Six spin-polarized electrons on Haldane's sphere at 2l = 14 with Coulomb repulsion in the n = 2 level

N = 6 spin-polarized electrons share the 15 orbitals of one Landau level on a sphere, a finite shell with l = 7. That is one flux quantum below the value 2l = 3 N − 3 of Laughlin's ν = 1/3 state. With n_m the number of pairs of angular momentum 2l − m (m odd), and Haldane's pseudopotentials V_m as coefficients,
H = 0.4908 n₁ + 0.4605 n₃ + 0.4023 n₅ + 0.33 n₇ + 0.2978 n₉ + 0.2807 n₁₁ + 0.2725 n₁₃.
These are the rounded values for 1/r (in units of e²/εℓ) in the n = 2 Landau level, with r the chord in magnetic lengths ℓ and radius √5. There is no neutralizing background. Bound the ground-state energy E.

Bounds are rounded outwards (lower ones down, upper ones up), and the certificate's constant down. Gaps come from the printed numbers.

The 7 numbers n_m ≥ 0 sum to 15. Spread evenly over the pair states they give 6.071, the mean energy of all 5,005 states. The occupations 111000000000111 of the L_z orbitals give E ≤ 5.760. An unrestricted determinant (60 ms) gives E ≤ 5.760. The best vector in 227 occupation states (20 ms) gives E ≤ 5.700. Gaps to the best upper bound are given as shares of the 0.371 gained below that mean.

Minimizing ⟨H⟩ over mean n_m, under conditions that every state obeys, bounds E from below. The rank-k density multipole has the square G_k = 6 + 2 Σ R_k(m) n_m ≥ 0, where the 6j symbol in R_k(m) = 15(−1)^m{7 7 14−m; 7 7 k} makes it a polynomial in x = (14 − m)(15 − m)/112 − 1: R₁ = x, R₂ = (336 x² + 3 x − 112)/221.
With G₁ alone, the minimum 5.593 has n₁ = 4 and n₇ = 11, where R₁ ≈ 0.625, −0.500 and G₁ = 0. Dually, with rounded multipliers, every V_m ≥ 0.4014 + 0.1429 R₁, and Σ R_k n_m ≥ −3, so E ≥ 15·0.4014 − 3·0.1429 ≥ 5.592.
With G₁, …, G₄ alone, the minimum 5.615 has n₁ ≈ 4.82, n₇ ≈ 8.27 and n₁₃ ≈ 1.91, where R₄ ≈ −0.480, −0.274, 0.821 and G₁ = G₄ = 0. Dually, again with rounded multipliers, every V_m ≥ 0.4055 + 0.1450 R₁ + 0.0113 R₄, so E ≥ 15·0.4055 − 3·0.1563 ≥ 5.613.
With G₁, …, G₅ alone, the minimum 5.626 has n₁ ≈ 5.63, n₇ ≈ 4.82, n₁₁ ≈ 3.96 and n₁₃ ≈ 0.581, where R₅ ≈ −0.424, −0.150, 0.136, −0.732 and G₁ = G₄ = G₅ = 0.
Each row gives the bound, and the multipole that its minimum violates most, both from unrounded n_m.
conditions | E ≥ | gap | worst multipole | time
G_k, k ≤ 1 | 5.593 | 29% | G₄ = −3.9 | <1 ms
G_k, k ≤ 2 | 5.593 | 29% | G₄ = −3.9 | <1 ms
G_k, k ≤ 3 | 5.593 | 29% | G₄ = −3.9 | <1 ms
G_k, k ≤ 4 | 5.615 | 23% | G₅ = −3.4 | <1 ms
G_k, k ≤ 5 | 5.626 | 20% | G₈ = −0.11 | <1 ms
G_k, k ≤ 6 | 5.626 | 20% | G₈ = −0.11 | <1 ms
G_k, k ≤ 8 | 5.626 | 20% | all ≥ 0 | <1 ms
Onsager's choice, subtracting the potential's own multipole expansion, gives 4.922 (gap 210%).

A rounded certificate for the full linear program subtracts
0.074 G₁ + 0.008 G₄ + 0.004 G₅
from H, leaving the constant −0.51600 and pair energies ≥ 0.40934. So E ≥ 15·0.40934 − 0.51600 ≥ 5.624. The best trial state's excess of 0.076 over that sits, by unrounded values, in n₃ (34%), n₅ (25%), G₄ (21%), G₅ (13%) and G₁ (4%), with the other 3% in smaller terms. The unrounded certificate, which isn't printed, proves the stronger 5.626.

For cubic O, O†O + OO† has no three-body part, so it constrains the n_m too. Its positivity for O = a†a†a† (T1: 17 blocks up to 3×3, 30 ms) gives 5.656 (gap 12%). Adding O = a†a†a (T2: 21 blocks up to 7×7, 70 ms) gives 5.685 (gap 4.0%). In all, 5.685 ≤ E ≤ 5.700, with the lower bound from the run with T2, whose own certificate isn't printed.

The mean n_m at each optimum, and the structure factor from all the unrounded n_m (uncertified):
m | x | spread evenly | linear program | + T1, T2 | best trial
1 | 0.63 | 3.86 | 5.64 | 4.47 | 4.47
3 | 0.18 | 3.29 | 0 | 1.44 | 1.42
5 | −0.20 | 2.71 | 0 | 0.56 | 0.96
7 | −0.50 | 2.14 | 4.79 | 3.86 | 3.20
9 | −0.73 | 1.57 | 0.05 | 1.42 | 1.62
11 | −0.89 | 1.00 | 3.92 | 2.37 | 2.44
13 | −0.98 | 0.43 | 0.61 | 0.87 | 0.89
G_k/6 for k = 1, …, 12, linear program: 0, 2.07, 0.38, 0, 0, 0.73, 1.01, 0, 1.69, 1.28, 0.20, 0.95.
+ T1, T2: 0.00, 1.63, 0.48, 0.25, 0.38, 0.86, 0.67, 0.38, 1.18, 1.08, 0.55, 0.67.
Best trial: 0.01, 1.64, 0.42, 0.33, 0.41, 0.74, 0.73, 0.49, 1.09, 0.99, 0.60, 0.73.

Adding ⟨H⟩ ≤ 5.7 and extremizing each quantity proves that every ground state has 3.77 ≤ ⟨n₁⟩ ≤ 4.69, 1.15 ≤ ⟨n₃⟩ ≤ 2.11, 7.16 ≤ ⟨G₂⟩ ≤ 11.01 and G₁ ≤ 0.192. As L(L + 1) = 56 G₁, its angular momentum is L ≤ 2, out of a possible 27.